Band minimum with Rashba spin–orbit coupling, in a rectangular lattice with plane group pg

A spin-½ particle in the infinite plane has H = p² + 0.3 p₁σy − 0.3 p₂σx + V, where p₁ and p₂ are the components of −i∇ along ∇x and across it (on the side of ∇y), and

V = 0.3 C₁ + 0.4 C₂ + 0.2 C₃
C₁ = sin x sin y
C₂ = sin x cos y
C₃ = cos x cos 2y

The coordinates are the phases bᵢ·r of the cell's reciprocal basis, so ∇² = ∂x² + 0.5∂y², with energies in units of ħ²b₁²/2m. Reciprocal vectors G = (h, j) have integer entries, and |G|² = h² + 0.5j². Bound its least energy E₁ over all Bloch vectors.

Bounds are rounded outwards (lower ones down, upper ones up), and squared distances are rounded up. Percentages come from the printed numbers.

Term by term V ≥ −(0.3×1 + 0.4×1 + 0.2×1) = −0.9, and subdividing the cell proves V ≥ v = −0.507. First bound E₀, the least energy of p² + V, whose eigenfunction is positive and so fully symmetric.

function | t = p² | mean square
f₁ = 1 | 0 | 1
f₂ = sin x sin y | 1.5 | 1/4
f₃ = sin x cos y | 1.5 | 1/4
f₄ = cos 2y | 2 | 1/2
f₅ = sin 2y | 2 | 1/2
f₆ = cos x cos 2y | 3 | 1/4
f₇ = cos 2x | 4 | 1/2
f₈ = sin 2x cos y | 4.5 | 1/4
f₉ = cos 2x cos 2y | 6 | 1/4
f₁₀ = cos 2x sin 2y | 6 | 1/4
f₁₁ = sin 2x cos 3y | 8.5 | 1/4

C₁f₁ = f₂
C₂f₁ = f₃
C₃f₁ = f₆
Vf₁ = 0.3 f₂ + 0.4 f₃ + 0.2 f₆
C₁f₃ = (1/4) f₅ − (1/4) f₁₀
C₂f₃ = (1/4) f₁ + (1/4) f₄ − (1/4) f₇ − (1/4) f₉
C₃f₃ = (1/4) f₈ + (1/4) f₁₁
Vf₃ = 0.1 f₁ + 0.1 f₄ + 0.075 f₅ − 0.1 f₇ + 0.05 f₈ − 0.1 f₉ − 0.075 f₁₀ + 0.05 f₁₁

Orthogonal to f₁ and f₃, p² + V ≥ t + v ≥ 1 − 0.507 = 0.493. So E = −0.052 is a lower bound if the Schur complement of p² + V − E on f₁ and f₃ is nonnegative. Each other function lowers that by at most the product of its couplings over t + v − E, which leaves [[a, b], [b, c]], with
a = 0.052 − 0.0225/1.045 − 0.01/2.545 ≥ 0.0265
c = 0.388 − 0.0078125/1.545 − 0.005/3.545 − 0.000625/4.045 − (1/256)/5.545 − 0.000625/8.045 ≥ 0.3805
b = 0.1
As a > 0 and ac ≥ b², E₀ ≥ −0.052. From above, f₁ + u f₃ has energy (0.2 u + 0.375 u²)/(1 + 0.25 u²), and u = −0.26 gives E₀ ≤ −0.026. More functions give −0.04446 ≤ E₀ ≤ −0.04445.

Without V the least energy is min [p² − 0.3 |p|] = −0.0225, so E₁ ≥ −0.5295. Multiplying the minimizing spinor plane wave by that eigenfunction gives E₁ ≤ E₀ − 0.0225 ≤ −0.0669. Completing squares, H = (p₁ + 0.15σy)² + (p₂ − 0.15σx)² − 0.045 + V. A gauge field, even a matrix one, can't bring the kinetic energy below that of the spinor's modulus, so this diamagnetic inequality gives E₁ ≥ E₀ − 0.045 ≥ −0.0895. Or give a share s of p² to the spin terms and the rest to V, and add the two parts' least energies. These rows include the best of s = 0.1, 0.2, …, 0.9:

s | spin part ≥ | lattice part ≥ | E₁ ≥
0.2 | −0.1125 | −0.0553 | −0.1678
0.4 | −0.0563 | −0.0726 | −0.1289
0.6 | −0.0375 | −0.1049 | −0.1424

V's symmetries, with the spin turned to match, and time reversal leave 1/4 of the zone, a quadrilateral with corners Γ = (0, 0), Y = (0, 1/2), X = (1/2, 0) and S = (1/2, 1/2). Keep 86 spinor waves, and use H ≥ p² − 0.3 |p| − 0.507 on the rest, with |p| ≥ |G| − max |k|, in a Schur complement at energy 0.4, to get a lower matrix. Cut the domain into cells, and let μ be the lower matrix's least eigenvalue at k, which is at most the lowest band there. For any point c, μ − |k − c|² is concave in k, so its least value at the corners bounds the whole cell. With rounded entries, eight triangles give E₁ ≥ −0.0745:

corners | μ there | c | squared distance to c | least difference
Γ, (0, 1/4), (1/8, 1/8) | −0.0471, −0.0680, −0.0681 | (0.06, 0.19) | 0.0217, 0.0054, 0.0064 | −0.0745
Γ, (1/4, 0), (1/4, 1/4) | −0.0471, −0.0590, −0.0454 | (0.15, 0.07) | 0.0250, 0.0125, 0.0262 | −0.0721
(0, 1/4), Y, (1/4, 1/4) | −0.0680, −0.0296, −0.0454 | (0.08, 0.25) | 0.0064, 0.0377, 0.0289 | −0.0744
(1/8, 1/8), (0, 1/4), (1/8, 1/4) | −0.0681, −0.0680, −0.0642 | (0.06, 0.19) | 0.0064, 0.0054, 0.0061 | −0.0745
(1/8, 1/8), (1/8, 1/4), (1/4, 1/4) | −0.0681, −0.0642, −0.0454 | (0.12, 0.16) | 0.0007, 0.0041, 0.0210 | −0.0688
(1/4, 0), X, (1/4, 1/4) | −0.0590, 0.0404, −0.0454 | (0.25, 0.07) | 0.0025, 0.0650, 0.0162 | −0.0616
(1/4, 1/4), Y, S | −0.0454, −0.0296, 0.1197 | (0.15, 0.35) | 0.0150, 0.0338, 0.1338 | −0.0634
(1/4, 1/4), X, S | −0.0454, 0.0404, 0.1197 | (0.26, 0.24) | 0.0002, 0.0864, 0.0914 | −0.0460

Ritz's value at about (0, 0.213), found by the bisection below, gives E₁ ≤ −0.068649. The slack is the distance to the best upper bound, as a share of E₀ − E₁ ≈ 0.0242. Now bisect the worst cell repeatedly, each half keeping its parent's bound if that is better. Here the corner values and distances aren't rounded.

method | E₁ ≥ | slack | time
diamagnetic | −0.0895 | 86% | –
sharing, s = 0.4 | −0.1289 | 249% | –
two triangles | −0.0804 | 49% | 9 ms
eight triangles | −0.0744 | 24% | 52 ms
30 triangles | −0.0698 | 4.8% | 0.2 s
120 triangles | −0.068651 | 0.0083% | 0.8 s

So −0.068651 ≤ E₁ ≤ −0.068649. At Γ the band is at least −0.0471, so the minimum isn't there. The spin terms gain between 1.07 and 1.08 times what they do without V. At other couplings:

spin–orbit terms times | E₀ − E₁ | without V | a near-best k
0.5 | [0.0060, 0.0061] | 0.0056 | (0, 0.11)
1 | [0.0241, 0.0243] | 0.0225 | (0, 0.21)
1.5 | [0.0546, 0.0548] | 0.0506 | (0, 0.32)